A particle in a polyiamond of 44 triangles

·· ▲A ▼B ▲C ·· ▲D ▼E ·· ·· ··
·· ▼F ▲G ▼H ▲I ▼J ▲K ·· ▲L ··
▼M ▲N ▼O ▲P ▼Q ▲R ▼S ▲T ▼U ▲V
·· ▼W ▲X ▼Y ▲Z ▼a ▲b ▼c ▲d ··
▼e ▲f ▼g ▲h ▼i ▲j ▼k ▲l ▼m ··
·· ▼n ▲o ▼p ·· ▼q ·· ▼r ·· ··

These equilateral triangles of side 1 are joined along their common edges. Bound the lowest eigenvalue λ₁ of the continuum −∇² with hard walls. How fast do the bounds converge?

Bounds are rounded outwards (lower ones down, upper ones up), and the tabulated levels μ are rounded down. Gaps and errors come from the printed numbers.

The area is 11√3, so Faber–Krahn gives λ₁ ≥ 0.9535. Along the three lattice directions, chord lengths ℓ are at most (6, 6, 5) in Q; (6, 5, 5) in P and R; (5, 5, 5) in i. Each chord costs at least π²/ℓ², |∇ψ|² is 2/3 of the three squared derivatives' sum, and no triangle, listed or not, has a smaller Σ1/ℓ² than the first, so λ₁ ≥ (2π²/3)(1/36 + 1/36 + 1/25) ≥ 0.6287.

Crouzeix–Raviart functions are linear on each triangle and match only at edge midpoints. Their lowest level μ obeys μu = 16u − 4s, where s sums u over the other edges of an edge's two triangles. By Collatz–Wielandt, the largest s/u for any positive u on the 53 inner edges bounds μ from below:

edge | u | s | s/u ≤
AB | 5 | 9 + 9 = 18 | 3.600
AF | 9 | 5 + 27 = 32 | 3.556
BC | 9 | 5 + 27 = 32 | 3.556
CH | 27 | 9 + 41 + 50 = 100 | 3.704
DE | 7 | 23 | 3.286
DJ | 23 | 7 + 47 + 31 = 85 | 3.696
FG | 27 | 9 + 41 + 49 = 99 | 3.667
GH | 41 | 27 + 27 + 49 + 50 = 153 | 3.732
GO | 49 | 27 + 41 + 45 + 70 = 183 | 3.735
HI | 50 | 27 + 41 + 47 + 71 = 186 | 3.720
IJ | 47 | 23 + 50 + 71 + 31 = 175 | 3.724
IQ | 71 | 50 + 47 + 83 + 85 = 265 | 3.733
JK | 31 | 23 + 47 + 43 = 113 | 3.646
KS | 43 | 31 + 73 + 54 = 158 | 3.675
LU | 13 | 35 + 13 = 48 | 3.693
MN | 20 | 45 + 29 = 74 | 3.700
NO | 45 | 49 + 20 + 29 + 70 = 168 | 3.734
NW | 29 | 20 + 45 + 42 = 107 | 3.690
OP | 70 | 49 + 45 + 83 + 84 = 261 | 3.729
PQ | 83 | 71 + 70 + 84 + 85 = 310 | 3.735
PY | 84 | 70 + 83 + 72 + 88 = 313 | 3.727
QR | 85 | 71 + 83 + 73 + 89 = 316 | 3.718
RS | 73 | 43 + 85 + 89 + 54 = 271 | 3.713
Ra | 89 | 85 + 73 + 91 + 82 = 331 | 3.720
ST | 54 | 43 + 73 + 35 + 50 = 201 | 3.723
TU | 35 | 13 + 54 + 50 + 13 = 130 | 3.715
Tc | 50 | 54 + 35 + 62 + 35 = 186 | 3.720
UV | 13 | 13 + 35 = 48 | 3.693
WX | 42 | 29 + 72 + 53 = 154 | 3.667
XY | 72 | 84 + 42 + 53 + 88 = 267 | 3.709
Xg | 53 | 42 + 72 + 35 + 48 = 197 | 3.717
YZ | 88 | 84 + 72 + 91 + 80 = 327 | 3.716
Za | 91 | 89 + 88 + 80 + 82 = 339 | 3.726
Zi | 80 | 88 + 91 + 59 + 60 = 298 | 3.725
ab | 82 | 89 + 91 + 62 + 64 = 306 | 3.732
bc | 62 | 50 + 82 + 64 + 35 = 231 | 3.726
bk | 64 | 82 + 62 + 53 + 42 = 239 | 3.735
cd | 35 | 50 + 62 + 15 = 127 | 3.629
dm | 15 | 35 + 20 = 55 | 3.667
ef | 14 | 35 + 15 = 50 | 3.572
fg | 35 | 53 + 14 + 15 + 48 = 130 | 3.715
fn | 15 | 14 + 35 + 7 = 56 | 3.734
gh | 48 | 53 + 35 + 59 + 32 = 179 | 3.730
hi | 59 | 80 + 48 + 32 + 60 = 220 | 3.729
hp | 32 | 48 + 59 + 11 = 118 | 3.688
ij | 60 | 80 + 59 + 53 + 31 = 223 | 3.717
jk | 53 | 64 + 60 + 31 + 42 = 197 | 3.717
jq | 31 | 60 + 53 = 113 | 3.646
kl | 42 | 64 + 53 + 20 + 17 = 154 | 3.667
lm | 20 | 15 + 42 + 17 = 74 | 3.700
lr | 17 | 42 + 20 = 62 | 3.648
no | 7 | 15 + 11 = 26 | 3.715
op | 11 | 32 + 7 = 39 | 3.546

So μ ≥ 16 − 4×310/83 = 88/83, from PQ. Liu's bound 1/λ₁ ≤ 1/μ + (0.1893h)² allows for what such functions miss on triangles of side h. With h = 1 it gives λ₁ ≥ 1.021. From above, take a continuous piecewise linear ψ with these values on the lattice with h = 1/2, where dots lie on the wall:

         ·   ·   ·       ·   ·   ·
       ·   1   1   ·   ·   0   ·
     ·   1   3   4   ·   2   ·       ·
       ·   3   7   8   7   5   ·   ·   ·
 ·   ·   ·   8  12  13  11   7   ·   1   ·
   ·   2   7  13  16  16  13   8   3   1   ·
     ·   5  11  16  18  17  13   7   ·   ·   ·
       ·   7  13  16  17  15  11   5   ·
 ·   ·   ·   8  12  14  13  11   7   3   ·
   ·   1   4   7   8   8   7   5   3   ·
     ·   2   4   4   ·   3   ·   2   ·
       ·   1   2   ·   ·   ·   ·   ·
         ·   ·   ·       ·       ·

With Σψ² = 5203 and Σψψ′ = 14197 over neighbouring pairs, λ₁ ≤ 32(15609 − 14197)/(15609 + 14197) ≤ 1.516. On finer meshes, the same two methods give:

h | edges | μ | lower | upper | gap/upper | time
1/2 | 238 | 1.26638 | 1.2521 | 1.5037 | 17% | 20 ms
1/4 | 1004 | 1.32639 | 1.32246 | 1.42211 | 7.0% | 30 ms
1/8 | 4120 | 1.352049 | 1.35102 | 1.39189 | 2.9% | 80 ms
1/16 | 16688 | 1.36300 | 1.36274 | 1.37989 | 1.2% | 1.0 s (also bounding λ₂ to λ₅)

Given λ₂ ≥ 3.11 from the last mesh, Lehmann–Goerisch with 4065 quartic functions narrows this to 1.371238 ≤ λ₁ ≤ 1.371312.

Against λ₁ ≈ 1.37128, halving h divides the lower bound's error by 2.44, 2.41 and 2.37 in turn, and the upper bound's by 2.61, 2.47 and 2.39. The widest corners are 300°, where ψ grows as r^(3/5), so the factor should tend to 2^(6/5) = 2.30 rather than 4.